Heat-bath dynamics of the paths of a 4-state Markov chain

A doubly infinite sequence of the letters a, b, c, d is a stationary Markov chain, whose transition matrix is [[1,2,0,3], [4,1,1,0], [1,3,0,2], [1,2,2,1]]/6. At rate 1 each site is redrawn given all the others. Bound the generator's gap Δ in equilibrium.

All bounds are rounded outwards (lower ones down, upper ones up). The percentage width comes from the printed bounds, as does the percentage after “at least”, which is rounded down.

Minus the generator is H = Σhᵢ, with projectors hᵢ = 1 − (conditional average over site i). In each context, with a dot for that site, the odds of a:b:c:d are
1:8:0:3 in a·a
1:1:0:3 in a·b
0:1:0:3 in a·c
1:0:0:1 in a·d
4:4:1:0 in b·a
8:1:3:0 in b·b
6:0:1:0 in b·d
1:12:0:2 in c·a
2:3:0:4 in c·b
0:3:0:4 in c·c
3:0:0:2 in c·d
1:8:2:1 in d·a
1:1:3:1 in d·b
0:1:0:1 in d·c
3:0:4:1 in d·d
Elsewhere its value is forced.
The moves connect all fillings of 2 or more sites, so only constants are invariant.

Path coupling gives Δ ≥ κ if a one-site difference between two copies always heals faster, by κ, than it spreads. The same update rule extends to forbidden configurations, so the copies may pass through those. The difference heals at rate 1, and spreads at the total variation by which it shifts a neighbour's law. When the site beyond is a, b, c, d, that is:
difference | left | right | worst total
a/b | 7/15, 13/36, 7/15, 1/2 | 17/36, 43/60, 3/4, 1/2 | 5/4
a/c | 1/2, 5/9, 46/105, 5/12 | 2/15, 7/45, 5/28, 1/10 | 185/252
a/d | 2/3, 4/9, 4/5, 2/3 | 1/6, 1/2, 1/4, 1/2 | 13/10
b/c | 1/5, 11/12, 2/9, 2/3 | 22/45, 25/36, 4/7, 2/5 | 29/18
b/d | 3/10, 4/21, 17/45, 5/24 | 13/36, 1/2, 1/2, 27/56 | 79/90
c/d | 1/2, 1, 3/5, 7/8 | 11/60, 1/2, 1/14, 1/2 | 3/2
So κ = 1 − 29/18 = −11/18, which fails.

H² is H plus anticommutators, and only nearby ones can be negative. They obey {hᵢ,hⱼ} ≥ −c(hᵢ + hⱼ), with c the largest canonical correlation below 1 between the two sites, given the rest. The leading cases, one for each nonzero value:
context | joint weights | c²
a··b | [[1,1,0,3], [8,1,3,0], [0,0,0,0], [3,3,9,3]] | 86400x² − 41496x + 4481 = 0, x = 0.316
b··a | [[4,32,0,12], [4,4,1,0], [1,12,0,2], [0,0,0,0]] | 17010x² − 4557x + 67 = 0, x = 0.252
b··b | [[8,8,0,24], [8,1,3,0], [2,3,0,4], [0,0,0,0]] | 408240x² − 188307x + 3022 = 0, x = 0.445
b··d | [[12,0,0,12], [12,0,2,0], [3,0,0,2], [0,0,0,0]] | 2205x² − 658x + 1 = 0, x = 0.297
c··b | [[2,2,0,6], [24,3,9,0], [0,0,0,0], [4,4,12,4]] | 28350x² − 15159x + 1600 = 0, x = 0.390
c··c | [[0,2,0,6], [0,3,0,0], [0,0,0,0], [0,4,0,4]] | 47/180
c··d | [[3,0,0,3], [36,0,6,0], [0,0,0,0], [6,0,8,2]] | 7350x² − 3425x + 363 = 0, x = 0.303
d··a | [[1,8,0,3], [8,8,2,0], [2,24,0,4], [1,8,2,1]] | 25920x³ − 8484x² + 493x − 6 = 0, x = 0.257
d··b | [[1,1,0,3], [8,1,3,0], [2,3,0,4], [1,1,3,1]] | 25920x³ − 15468x² + 1807x − 27 = 0, x = 0.446
d··d | [[3,0,0,3], [24,0,4,0], [6,0,0,4], [3,0,4,1]] | 13440x² − 6302x + 649 = 0, x = 0.316
So c ≤ 0.668: H² ≥ (1 − 2c)H has coefficient −0.336 and fails.

The transfer matrix on a, b, c, d is [[1,2,0,3], [4,1,1,0], [1,3,0,2], [1,2,2,1]]/6. From (x − 1)(36x³ + 18x² + 3x + 1) = 0 its top eigenvalue is 1, with left vector (111, 106, 46, 85) and right (1, 1, 1, 1). So P(aa) = 37/696, P(ab) = 37/348, P(ad) = 37/232, P(ba) = 53/261, P(bb) = 53/1044, P(bc) = 53/1044, P(ca) = 23/1044, P(cb) = 23/348, P(cd) = 23/522, P(da) = 85/2088, P(db) = 85/1044, P(dc) = 85/1044, P(dd) = 85/2088.

Upper bounds. A test function Σₓe^(ikx)uₓ gives Δ ≤ f/S, its Dirichlet form over its variance, per site. Below, [w] is 1 where the string w occurs and 0 elsewhere. For u = [ba] at k = π, f sums probability × rate × |change|² over one direction of each move that contributes: a(b→a)a 37/522 × 1/12 × 1; a(d→b)a 37/1392 × 2/3 × 1; b(b→a)a 53/1566 × 4/9 × 4; b(b→a)b 53/6264 × 2/3 × 1; b(c→a)a 53/6264 × 4/9 × 1; b(c→a)b 53/2088 × 2/3 × 1; b(c→a)d 53/3132 × 6/7 × 1; b(c→b)a 53/6264 × 4/9 × 1; c(b→a)a 23/522 × 1/15 × 1; c(d→b)a 23/3132 × 4/5 × 1; d(b→a)a 85/1566 × 1/12 × 1; d(c→b)a 85/6264 × 2/3 × 1; d(d→b)a 85/12528 × 2/3 × 1. S is the Fourier sum of the covariances at all distances, and both come from unrounded values. The best few distinct bounds from each length of string, with k the best multiple of π/2 or π/3 for each u:
u | mean | covariance at distance 0, 1, … | k | S | f | Δ ≤
[a] − [b] | 5/348 | 0.623, −0.206, 0.0429 | π | 1.21 | 0.356 | 0.295
[a] − [d] | 13/174 | 0.558, −847/7569, 0.0204 | π | 1855/2088 | 0.338 | 0.381
[b] − [c] | 5/29 | 1027/2523, −967/10092, 0.0560 | π | 143/174 | 0.266 | 0.324
[c] − [d] | −13/116 | 0.364, −0.0973, 295/13456 | π | 0.654 | 0.232 | 0.355
[ba] | 53/261 | 0.162, −0.0412, 265/68121 | π | 0.268 | 0.155 | 0.579
[dc] | 85/1044 | 0.0748, −0.00663, 0.00242 | π | 0.1034 | 0.07160 | 0.693
Optimizing u on 2, 3, 4, 5 sites (9, 29, 93, 299 parameters, 0.6 s) gives Δ ≤ 0.1607, 0.1550, 0.1545, 0.1544 at k = π.

Lower bounds. Let εₘ be the least nonzero level of m consecutive terms with the worst fixed boundary. Terms more than 1 apart commute, so their products are ≥ 0, and ‖h‖ ≤ 1. Squaring the block and adding its translates, as Knabe did, then gives Δ ≥ (mεₘ − 1)/(m − 1), which no length below makes positive. Gosset and Mozgunov's weights j(m + 1 − j) on the terms give (25/21)(ε₄ − 1/5) at m = 4. A semidefinite program also finds a γ for which H² − γH splits into positive m-term pieces and positive distant products, so Δ ≥ γ.
m | largest matrix | εₘ ≥ | that boundary | Gosset–Mozgunov | unknowns in the program | γ | seconds
2 | 13 | 0.3325 | d…b | none | 39 | 0.0533 | 0.1
3 | 42 | 0.2290 | d…b | none | 552 | 0.141 | 0.5
4 | 135 | 0.2007 | d…b | 0.000833 | 6184 | 0.1521 | 48

So 0.1521 ≤ Δ ≤ 0.1544, a width of 1.5% of the upper bound. The level ε₄ exceeds Δ by at least 29%.